Sums of squares for the interacting cluster chain

Each site n ∈ ℤ has a spin ½, with Pauli matrices Xₙ, Yₙ, Zₙ, and

H = Σₙ [−XₙZₙ₊₁Xₙ₊₂ − 0.25 Zₙ − ZₙZₙ₊₁].

Bound the ground-state energy per site, e, by writing H as a constant plus squares.

Bounds are rounded outwards (lower ones down, upper ones up), but values after ≈ are rounded to the nearest. Gaps come from the printed numbers.

Term by term, e ≥ −2.25. Anticommuting terms do better: (−X₁Z₂X₃ − Z₁Z₂)² = 2, which leaves −0.25Z₁, so e ≥ −0.25 − √2 ≥ −1.665.

A square A†A has a nonnegative mean, and a Pauli string's lies in [−1, 1]. Write ≃ for equality once summed over translates.
A = 12 − 4Z₁ − 7Z₁Z₂ − 7X₁Z₂X₃ has A†A = 258 − 96Z₁ + 56Z₂ − 168Z₁Z₂ − 168X₁Z₂X₃ ≃ 258 − 40Z₁ − 168Z₁Z₂ − 168X₁Z₂X₃.
The summand of H is then ≃ (1/168) A†A − 43/28 − (1/84) Z₁, so e ≥ −43/28 − 1/84 = −65/42 ≈ −1.5476.

A better choice:
B = 3 − 8iY₁X₃ − 10X₁Z₂X₃ + 4X₃Z₄X₅ has B†B = 189 − 160Z₁Z₂ − 60X₁Z₂X₃ + 24X₃Z₄X₅ − 80X₁Z₂Z₄X₅ ≃ 189 − 160Z₁Z₂ − 36X₁Z₂X₃ − 80X₁Z₂Z₄X₅.
C = 6 − 2Z₃ − 3Z₂Z₃ − 2X₁Z₂X₃ − 2X₃Z₄X₅ has C†C = 57 + 12Z₂ − 24Z₃ − 36Z₂Z₃ − 24X₁Z₂X₃ − 24X₃Z₄X₅ + 8X₁Z₂Z₄X₅ ≃ 57 − 12Z₁ − 36Z₁Z₂ − 48X₁Z₂X₃ + 8X₁Z₂Z₄X₅.
The summand of H is then ≃ 0.00188 B†B + 0.0194 C†C − 1.46112 − 0.0172 Z₁ − 0.0008 Z₁Z₂ − 0.00112 X₁Z₂X₃ − 0.0048 X₁Z₂Z₄X₅, so e ≥ −1.46112 − 0.0172 − 0.0008 − 0.00112 − 0.0048 = −1.48504.

A better choice:
D = Z₁Z₂ − Z₂Z₃ + iX₁Y₃ − iY₁X₃ has D†D = 4 − 4Z₁Z₃ − 4X₁Z₂X₃ − 4Y₁Z₂Y₃.
E = 11 − 4Z₃ + 3Z₄ − 3Z₂Z₃ − 4Z₃Z₄ + 2iY₁X₃ − 3Z₁Z₃ − 6X₃Z₄X₅ has E†E = 220 + 24Z₁ + 24Z₂ − 112Z₃ + 98Z₄ + 18Z₁Z₂ − 66Z₂Z₃ − 112Z₃Z₄ + 16Y₁Y₃ − 66Z₁Z₃ + 24Z₂Z₄ − 36X₃X₅ + 24Z₁Z₄ + 12Y₁Z₂Y₃ − 18Z₂Z₃Z₄ − 132X₃Z₄X₅ + 16Y₁Y₃Z₄ − 18Z₁Z₃Z₄ ≃ 220 + 34Z₁ − 160Z₁Z₂ − 36X₁X₃ + 16Y₁Y₃ − 42Z₁Z₃ + 24Z₁Z₄ − 132X₁Z₂X₃ + 12Y₁Z₂Y₃ − 18Z₁Z₂Z₃ + 16Y₁Y₃Z₄ − 18Z₁Z₃Z₄.
F = 10 − 3Z₁ − 2Z₃ − 3Z₂Z₃ − 3Z₃Z₄ + X₁X₃ − 3iY₁X₃ + 4Z₁Z₃ − 9X₁Z₂X₃ has F†F = 238 − 70Z₁ − 6Z₂ − 64Z₃ + 12Z₄ − 78Z₁Z₂ − 60Z₂Z₃ − 60Z₃Z₄ + 38X₁X₃ − 20Y₁Y₃ + 92Z₁Z₃ + 18Z₂Z₄ − 24Z₁Z₄ − 180X₁Z₂X₃ + 54Y₁Z₂Y₃ + 18Z₁Z₂Z₃ − 18Y₁Y₃Z₄ + 18Z₁Z₃Z₄ ≃ 238 − 128Z₁ − 198Z₁Z₂ + 38X₁X₃ − 20Y₁Y₃ + 110Z₁Z₃ − 24Z₁Z₄ − 180X₁Z₂X₃ + 54Y₁Z₂Y₃ + 18Z₁Z₂Z₃ − 18Y₁Y₃Z₄ + 18Z₁Z₃Z₄.
The summand of H is then ≃ (11/252) D†D + (1/378) E†E + (1/378) F†F − 262/189 − (1/756) Z₁ − (10/189) Z₁Z₂ − (1/189) X₁X₃ + (2/189) Y₁Y₃ − (1/189) Z₁Z₃ + (1/189) Y₁Y₃Z₄, so e ≥ −1109/756 ≈ −1.4669, after subtracting the sizes of the leftover strings.

Matrix-product states of bond dimension χ give e ≤ −1.306 (χ = 2), −1.3700 (χ = 4) and −1.3706 (χ = 8 to 32). From its unrounded means, the best has ⟨D†D⟩ = 0.16, ⟨E†E⟩ = 10.67 and ⟨F†F⟩ = 13.96. With their weights these contribute 0.0070 + 0.0282 + 0.0369 = 0.0721 to its excess of about 0.0963 over −1109/756, and the leftover strings the rest. The best product state found has −1.2500, which puts the correlation energy at about 0.1206. Gaps to −1.3706 below are fractions of that.

A semidefinite program finds the best squares built from all strings, of limited length, in a window of sites, with leftover terms of H bounded by their size:

most factors | most sites spanned | window | strings | e ≥ | gap | time
1 | 1 | 4 | 13 | −2.25 | 729% | 0.02 s
1 | 1 | 12 | 37 | −2.25 | 729% | 0.02 s
2 | 2 | 4 | 40 | −1.518 | 122% | 0.03 s
2 | 2 | 10 | 112 | −1.415 | 37% | 0.07 s
2 | 3 | 6 | 100 | −1.409 | 32% | 0.05 s
3 | 3 | 4 | 112 | −1.518 | 122% | 0.05 s
3 | 3 | 6 | 208 | −1.406 | 29% | 0.2 s
2 | 3 | 10 | 184 | −1.390 | 16% | 0.2 s
3 | 3 | 8 | 304 | −1.384 | 11% | 0.8 s
3 | 3 | 12 | 496 | −1.3749 | 3.6% | 4 s
3 | 4 | 6 | 397 | −1.406 | 29% | 0.5 s
4 | 4 | 6 | 640 | −1.406 | 29% | 2 s

So −1.3749 ≤ e ≤ −1.3706. The lower bound comes from the row (3, 3, 12), by a separate certificate that is not printed. The row (2, 3, 10) falls from −1.390 to −1.401 when the squares may not use Xₙ anywhere, −1.397 without Yₙ, −1.393 without ZₙZₙ₊₂, −1.393 without ZₙZₙ₊₁, −1.392 without XₙZₙ₊₁, −1.392 without ZₙXₙ₊₁, −1.391 without ZₙYₙ₊₁ and −1.391 without YₙZₙ₊₁. Other strings, which it uses no more than these, were not tested.

uncertified mean | best row's optimum | trial state
XₙZₙ₊₁Xₙ₊₂ | 0.295 | 0.266
Zₙ | 0.903 | 0.923
ZₙZₙ₊₁ | 0.854 | 0.874
XₙXₙ₊₂ | 0.224 | 0.217
YₙYₙ₊₂ | −0.188 | −0.190
ZₙZₙ₊₂ | 0.901 | 0.920
ZₙZₙ₊₃ | 0.837 | 0.862
YₙZₙ₊₁Yₙ₊₂ | −0.231 | −0.225
ZₙZₙ₊₁Zₙ₊₂ | 0.840 | 0.866